Solvable potentials from below for a well with exponential walls

(a) A particle on the line has H = −d²/dx² + V with V = 4e^(−2x) − e^(−x) + e^x + 4e^(2x) (ħ²/2m = 1). E₀ < E₁ < … are its levels. Bound the first levels from below, each by its own solvable potential, and enclose the spacing E₁ − E₀.
(b) As in (a), with V = 4e^(−2x) − e^(−x) + 4e^x + 4e^(2x).

Bounds are rounded outwards (lower ones down, upper ones up). Percentages and bounds on E₁ − E₀ come from the rounded numbers as printed.

(a) Put y = e^(−x) > 0, so that y′ = −y and V = 4y² − y + 1/y + 4/y².

By the min–max principle, V ≥ V₀ + C everywhere puts each level at least C above the matching level of V₀. The best V₀ can differ for each n.

Level n = 0. The Morse potential V₀ = 4y² − 10y has levels eₙ = −(2 − n)² for n < 2, and a continuum from 0. Since
  y²(V − V₀ − 14) = 9y³ − 14y² + y + 4 = (y − 1)²(9y + 4) ≥ 0
min–max gives E₀ ≥ −4 + 14 = 10.

Level n = 1. The Morse potential V₀ = 4y² − 14y has levels eₙ = −(3 − n)² for n < 3, and a continuum from 0. Since
  y²(V − V₀ − 141/8) = 13y³ − 141y²/8 + y + 4 = (y − 7/8)²(13y + 41/8) + y/64 + 39/512 ≥ 0
min–max gives E₁ ≥ −4 + 141/8 = 109/8.

Level n = 2. The Morse potential V₀ = 4y² − 18y has levels eₙ = −(4 − n)² for n < 4, and a continuum from 0. Since
  y²(V − V₀ − 21) = 17y³ − 21y² + y + 4 = (y − 4/5)²(17y + 31/5) + y/25 + 4/125 ≥ 0
min–max gives E₂ ≥ −4 + 21 = 17.

Upper bounds. The eigenvalues of H on any two-dimensional subspace, its Ritz values, lie above E₀ and E₁ in turn. Take φ = y⁵ e^(−5y) and the orthogonal χ = (y − 1)φ. Matrix elements are taken as (g, Hh) = ∫(g′h′ + Vgh). Averaging over the normalized φ², ⟨yⁿ⁺¹⟩/⟨yⁿ⟩ = (n + 10)/10, so ⟨1/y²⟩ = 25/18, ⟨1/y⟩ = 10/9, ⟨y⟩ = 1, ⟨y²⟩ = 11/10, ⟨y³⟩ = 33/25 and ⟨y⁴⟩ = 429/250. Then
  (φ, Hφ) = ⟨29y² − 51y + 25 + 1/y + 4/y²⟩ = 319/10 − 51 + 25 + 10/9 + 50/9 = 377/30
  (φ, Hχ) = ⟨29y³ − 85y² + 81y − 24 + 3/y − 4/y²⟩ = 957/25 − 187/2 + 81 − 24 + 10/3 − 50/9 = −199/450
  (χ, Hχ) = ⟨29y⁴ − 119y³ + 177y² − 110y + 27 − 7/y + 4/y²⟩ = 12441/250 − 3927/25 + 1947/10 − 110 + 27 − 70/9 + 50/9 = 2432/1125
  ‖χ‖² = ⟨y² − 2y + 1⟩ = 11/10 − 2 + 1 = 1/10
The Ritz values solve (E − 377/30)(E − 4864/225) = 39601/20250, so E₀ ≤ 15383/900 − √((4073/900)² + 39601/20250) < 12.4 and E₁ ≤ 15383/900 + √((4073/900)² + 39601/20250) < 21.9.

So 10.0 ≤ E₀ ≤ 12.4 and 13.6 ≤ E₁ ≤ 21.9, which gives 1.2 ≤ E₁ − E₀ ≤ 11.9. Numerically (not certified) the levels are 12.18, 21.09 and 30.82, so the lower bounds 10.0, 13.6 and 17.0 miss by 24%, 84% and 155% of the first spacing.

(b) Put y = e^(−x) > 0, so that y′ = −y and V = 4y² − y + 4/y + 4/y².

Level n = 0. The Morse potential V₀ = 4y² − 10y has levels eₙ = −(2 − n)² for n < 2, and a continuum from 0. Since
  y²(V − V₀ − 101/6) = 9y³ − 101y²/6 + 4y + 4 = (y − 9/8)²(9y + 557/480) + (361/160)(y − 161/152)² ≥ 0
min–max gives E₀ ≥ −4 + 101/6 = 77/6.

Level n = 1. The Morse potential V₀ = 4y² − 14y has levels eₙ = −(3 − n)² for n < 3, and a continuum from 0. Since
  y²(V − V₀ − 167/8) = 13y³ − 167y²/8 + 4y + 4 = (y − 1)²(13y + 2) + (25/8)(y − 4/5)² ≥ 0
min–max gives E₁ ≥ −4 + 167/8 = 135/8.

Level n = 2. The Morse potential V₀ = 4y² − 18y has levels eₙ = −(4 − n)² for n < 4, and a continuum from 0. Since
  y²(V − V₀ − 197/8) = 17y³ − 197y²/8 + 4y + 4 = (y − 7/8)²(17y + 327/64) + (1/64)(y − 19/8)² ≥ 0
min–max gives E₂ ≥ −4 + 197/8 = 165/8.

Upper bounds. Take φ = y⁵ e^(−9y/2) and the orthogonal χ = (y − 10/9)φ. Averaging over the normalized φ², ⟨yⁿ⁺¹⟩/⟨yⁿ⟩ = (n + 10)/9, so ⟨1/y²⟩ = 9/8, ⟨1/y⟩ = 1, ⟨y⟩ = 10/9, ⟨y²⟩ = 110/81, ⟨y³⟩ = 440/243 and ⟨y⁴⟩ = 5720/2187. Then
  (φ, Hφ) = ⟨97y²/4 − 46y + 25 + 4/y + 4/y²⟩ = 5335/162 − 460/9 + 25 + 4 + 9/2 = 1241/81
  (φ, Hχ) = ⟨97y³/4 − 697y²/9 + 730y/9 − 214/9 − 4/(9y) − 40/(9y²)⟩ = 10670/243 − 76670/729 + 7300/81 − 214/9 − 4/9 − 5 = −263/729
  (χ, Hχ) = ⟨97y⁴/4 − 980y³/9 + 14431y²/81 − 9676y/81 + 2104/81 − 320/(81y) + 400/(81y²)⟩ = 138710/2187 − 431200/2187 + 1587410/6561 − 96760/729 + 2104/81 − 320/81 + 50/9 = 20054/6561
  ‖χ‖² = ⟨y² − 20y/9 + 100/81⟩ = 110/81 − 200/81 + 100/81 = 10/81
The Ritz values solve (E − 1241/81)(E − 10027/405) = 69169/65610, so E₀ ≤ 8116/405 − √((637/135)² + 69169/65610) < 15.3 and E₁ ≤ 8116/405 + √((637/135)² + 69169/65610) < 24.9.

So 12.8 ≤ E₀ ≤ 15.3 and 16.8 ≤ E₁ ≤ 24.9, which gives 1.5 ≤ E₁ − E₀ ≤ 12.1. Numerically (not certified) the levels are 15.08, 24.35 and 34.38, so the lower bounds 12.8, 16.8 and 20.6 miss by 25%, 81% and 149% of the first spacing.